A nuclear rotor with a frozen quasiparticle at spin 33/2: bounds from sums of squares

A rigid core with rotational constants a_k = 2, 1, 6 carries a fixed angular momentum j = (0, 0, 11/2). Its energy is Σ a_k (S_k − j_k)², less the constant 181.5. On the 34 states of S = 33/2, with [S_x, S_y] = iS_z,
H = 2 S_x² + S_y² + 6 S_z² − 66 S_z.
Bound the lowest eigenvalue E.

Bounds are rounded outwards (lower ones down, upper ones up). Gaps and percentages come from the printed numbers, unless stated otherwise.

A coherent state along the unit vector n has ⟨S_x²⟩ = 264 n_x² + 8.25, so ⟨H⟩ = 528 n_x² + 264 n_y² + 1584 n_z² − 1089 n_z + 74.25. At n = (0, √0.8319, 0.41), E ≤ 113.66. At the unrounded minimum the curvatures of ⟨H⟩/S are 32.000 and 132.77, so harmonic fluctuations would lower its 113.644 by (√132.77 − √32.000)²/4, to 105.042 (uncertified). With m the projection on the unrounded best n, the states m = 31/2 and 29/2 lie 82.4 and 161 above m = 33/2, and |⟨33/2|H|29/2⟩| ≈ 36.2. Mixing m ≥ 29/2 gives E ≤ 105.790, m ≥ 25/2 gives E ≤ 104.651, m ≥ 17/2 gives E ≤ 104.371 and m ≥ 1/2 gives E ≤ 104.360.

Berezin–Lieb. H is an integral over coherent-state projectors, which resolve the identity, of a function found by S_x → 17.5 n_x and S_x² → 17.5·18 n_x² − 8.75. So E is at least that function's minimum on the sphere. The function is 630 n_x² + 315 n_y² + 1890 n_z² − 1155 n_z − 78.75. Adding −315 (n² − 1) and completing squares, E ≥ −78.75 + 315 − 577.5²/1575 ≥ 24.50.

Real squares. Adding −1 times the Casimir S_x² + S_y² + S_z² = 288.75 gives H − 288.75 = S_x² + 5 S_z² − 66 S_z. Completing each square, E ≥ 288.75 − 33²/5 ≥ 70.95. Equality would need the sharp values S_x = 0 and S_z = 6.6, against ΔS_x ΔS_y ≥ |⟨S_z⟩|/2 = 3.3. Complex squares A†A, with A linear in the spin, could also use the commutators, but here the best of them give only 70.99.

Diagonalization gives E ≤ 104.35914, which is about 9.28 below the best coherent state's 113.644. Gaps are shares of that 9.28. The harmonic estimate is too high by 7.4%. The best sums of squares of polynomials of degree d in the spin give these bounds, beside the (uncertified) moments of their dual solutions. Each row has its own certificate, which isn't printed.
d | operators | E ≥ | gap | ⟨S_x²⟩ | ⟨S_y²⟩ | ⟨S_z²⟩ | ⟨S_z⟩ | time
1 | 4 | 70.99441 | 360% | 0.04 | 245.17 | 43.54 | 6.60 | 20 ms
2 | 9 | 103.85908 | 5.4% | 17.88 | 223.13 | 47.74 | 6.69 | 50 ms
3 | 16 | 104.35000 | 0.098% | 17.24 | 223.43 | 48.08 | 6.70 | 0.1 s
4 | 25 | 104.35849 | 0.0070% | 17.21 | 223.45 | 48.09 | 6.70 | 0.3 s
exact | – | 104.35913 | – | 17.21 | 223.45 | 48.09 | 6.70 | –

For other spins, with the linear terms multiplied by S/16.5, the energy, that scale and each method's gap are below. The row S = 33/2 uses the figures above, and the others unrounded ones.
S | E ≤ | scale | Berezin–Lieb | real squares | d = 1 | d = 2
4 | 14.25 | 3.13 | 668% | 225% | 224% | 5.4%
8 | 36.73 | 4.66 | 863% | 342% | 341% | 11%
33/2 | 104.36 | 9.28 | 861% | 360% | 360% | 5.4%
33 | 318.05 | 18.4 | 853% | 366% | 366% | 2.6%
66 | 1072.08 | 36.5 | 849% | 369% | 369% | 1.3%